Density-matrix conditions for a 10-site piece of the triangular lattice in the attractive Hubbard model

The sites, with one orbital each, lie on a triangular grid:

   1   2       3
 4   5   6   7   8
   9  10

The 16 nearest-neighbour bonds are 1–2, 4–5–6–7–8, 9–10, 1–4, 1–5, 2–5, 2–6, 3–7, 3–8, 4–9, 5–9, 5–10 and 6–10. The Hamiltonian is H = −t Σ hᵢⱼ + U Σ nᵢ↑nᵢ↓, where hᵢⱼ = Σσ (c†ᵢσ cⱼσ + h.c.) hops along a bond. Here t = −1 and U = −6, so energies are in units of |t|.

We bound E₀, the lowest energy of this finite lattice model with six electrons and any spin, by minimizing ⟨H⟩ under conditions that every two-electron density matrix obeys. The dual solutions are verified in interval arithmetic.

Bounds are rounded outwards (lower ones down, upper ones up). Gaps, gains and their percentages come from the printed numbers, and those marked ≤ are rounded up.

The one-electron levels are −2.163, −1.703, −1.388, −1 (twice), −0.571, 1 (twice), 2.137 and 3.688, so six free electrons close a shell below a gap of 0.388. The best determinant found gives E₀ ≤ −21.095 and a Lanczos vector of spin 0 over 14,400 determinants gives E₀ ≤ −22.221, a correlation energy of 1.126.

Averaged over spin rotations and the four permutations of the sites that preserve H, the one- and two-electron density matrices have 1085 distinct entries, which fix ⟨H⟩ and are tied by ⟨Σnᵢ⟩ = 6 and ⟨c†c(Σnᵢ − 6)⟩ = 0. Condition D asks for ⟨A†A⟩ ≥ 0 for every combination A of products cc, which gives blocks of 55 singlet and 45 triplet pairs. Alone, it lets all 15 electron pairs take the ground state of two electrons with the one-body terms divided by 5. That energy is at least −6.0973 for a singlet and −0.7733 for a triplet, so E₀ ≥ 15×(−6.0973) = −91.4595. This puts 3.48 electrons in one orbital.

Q does the same for c†c†, and G for c†c less a constant, with 100 charge and 100 spin operators. T1 and T2 ask for ⟨A†A + AA†⟩ ≥ 0 with A made of ccc or of c†cc, in which three-electron terms cancel; T2 has 1000 spin-½ and 450 spin-3/2 operators. Symmetry splits the blocks further.

conditions | largest block | seconds | E₀ ≥ | gap/correlation energy
DQ | 32 | 0.9 | −91.288 | 6134%
DG | 54 | 2.1 | −22.607 | 34%
DQG | 54 | 2.3 | −22.606 | 34%
DQG + T1 | 147 | 9.1 | −22.573 | 31%
DQG + T2 terms within a bond | 64 | 2.7 | −22.584 | 32%
DQG + T2 terms on any two sites | 148 | 4.2 | −22.482 | 23%
DQG + T1 + T2 | 448 | 110 | −22.322 | 9.0%

The optima found violate the missing conditions by these lowest eigenvalues, for A with a unit vector of coefficients over distinct products of spin orbitals.

optimum | Q (singlet, triplet) | G (charge, spin) | T1 (spin ½, 3/2) | T2 (spin ½, 3/2)
D | −1.1, −1.1 | −3.0, −7.0 | −1.4, −1.3 | −7.0, −7.0
DQ | imposed | −2.0, −2.1 | −0.44, −0.42 | −2.1, −2.1
DG | −0.019, ≥ 0 | imposed | −0.062, −0.024 | −0.094, −0.054
DQG | imposed | imposed | −0.053, −0.016 | −0.090, −0.054
DQG + T1 | imposed | imposed | imposed | −0.060, −0.038

A most violated T2 operator at the DQG optimum has 2%, 65% and 33% of its weight on one, two and three sites. Of the 0.284 that T1 and T2 gain together, T1 alone brings 12% and T2 within bonds 8%. Taking one block out of DQG lowers its unrounded bound by 68.216 for G's spin block, 0.075 for D's singlets, 0.022 for G's charge block and 0.002 for D's triplets, and by under 0.001 for Q's singlets or Q's triplets. Some of the uncertified optimal moments compare with the symmetry-averaged trial state's as follows.

moment | DQ | DQG | all five | trial state
⟨n₁⟩ | 0.706 | 0.613 | 0.618 | 0.615
⟨n₂⟩ | 0.701 | 0.606 | 0.528 | 0.480
⟨n₃⟩ | 0.098 | 0.049 | 0.090 | 0.076
⟨n₄⟩ | 0.740 | 0.689 | 0.693 | 0.733
⟨n₅⟩ | 0.974 | 1.372 | 1.385 | 1.449
⟨n₁↑n₁↓⟩ | 1.744 | 0.258 | 0.257 | 0.255
⟨n₂↑n₂↓⟩ | 1.733 | 0.248 | 0.210 | 0.186
⟨n₃↑n₃↓⟩ | 0.242 | 0.019 | 0.036 | 0.030
⟨n₄↑n₄↓⟩ | 1.829 | 0.289 | 0.288 | 0.304
⟨n₅↑n₅↓⟩ | 2.395 | 0.604 | 0.606 | 0.634
⟨h₁₂⟩ | −0.166 | −0.431 | −0.408 | −0.373
⟨h₁₄⟩ | −0.172 | −0.532 | −0.555 | −0.585
⟨h₁₅⟩ | −0.176 | −0.502 | −0.498 | −0.499
⟨h₂₅⟩ | −0.179 | −0.569 | −0.540 | −0.546
⟨h₂₆⟩ | −0.174 | −0.622 | −0.542 | −0.526
⟨S₁·S₂⟩ | −0.010 | −0.019 | −0.019 | −0.018
⟨S₁·S₄⟩ | −0.010 | −0.025 | −0.027 | −0.030
⟨S₁·S₅⟩ | −0.010 | −0.018 | −0.020 | −0.021
⟨S₂·S₅⟩ | −0.010 | −0.022 | −0.023 | −0.024
natural occupation 2 | 0.925 | 1.581 | 1.472 | 1.462
natural occupation 3 | 0.833 | 1.067 | 1.105 | 1.153
natural occupation 4 | 0.780 | 0.694 | 0.669 | 0.624
natural occupation 5 | 0.638 | 0.314 | 0.390 | 0.382

As the electron number N varies, the first three rungs give these lower bounds.

N | best determinant | trial spin | E₀ ≤ | DQ | DG | DQG | last gap/correlation energy
2 | −7.42807 | 0 | −7.67376 | −7.67377 | −7.67377 | −7.67377 | ≤0.01%
3 | −9.664 | 1/2 | −9.913 | −19.553 | −11.466 | −11.466 | 624%
4 | −14.420 | 0 | −15.106 | −37.440 | −15.237 | −15.237 | 19%
5 | −16.413 | 1/2 | −17.150 | −61.357 | −18.951 | −18.949 | 244%
6 | −21.095 | 0 | −22.221 | −91.288 | −22.607 | −22.606 | 34%
7 | −22.808 | 1/2 | −24.109 | −127.229 | −26.201 | −26.194 | 160%
8 | −27.772 | 0 | −29.083 | −169.173 | −29.720 | −29.706 | 48%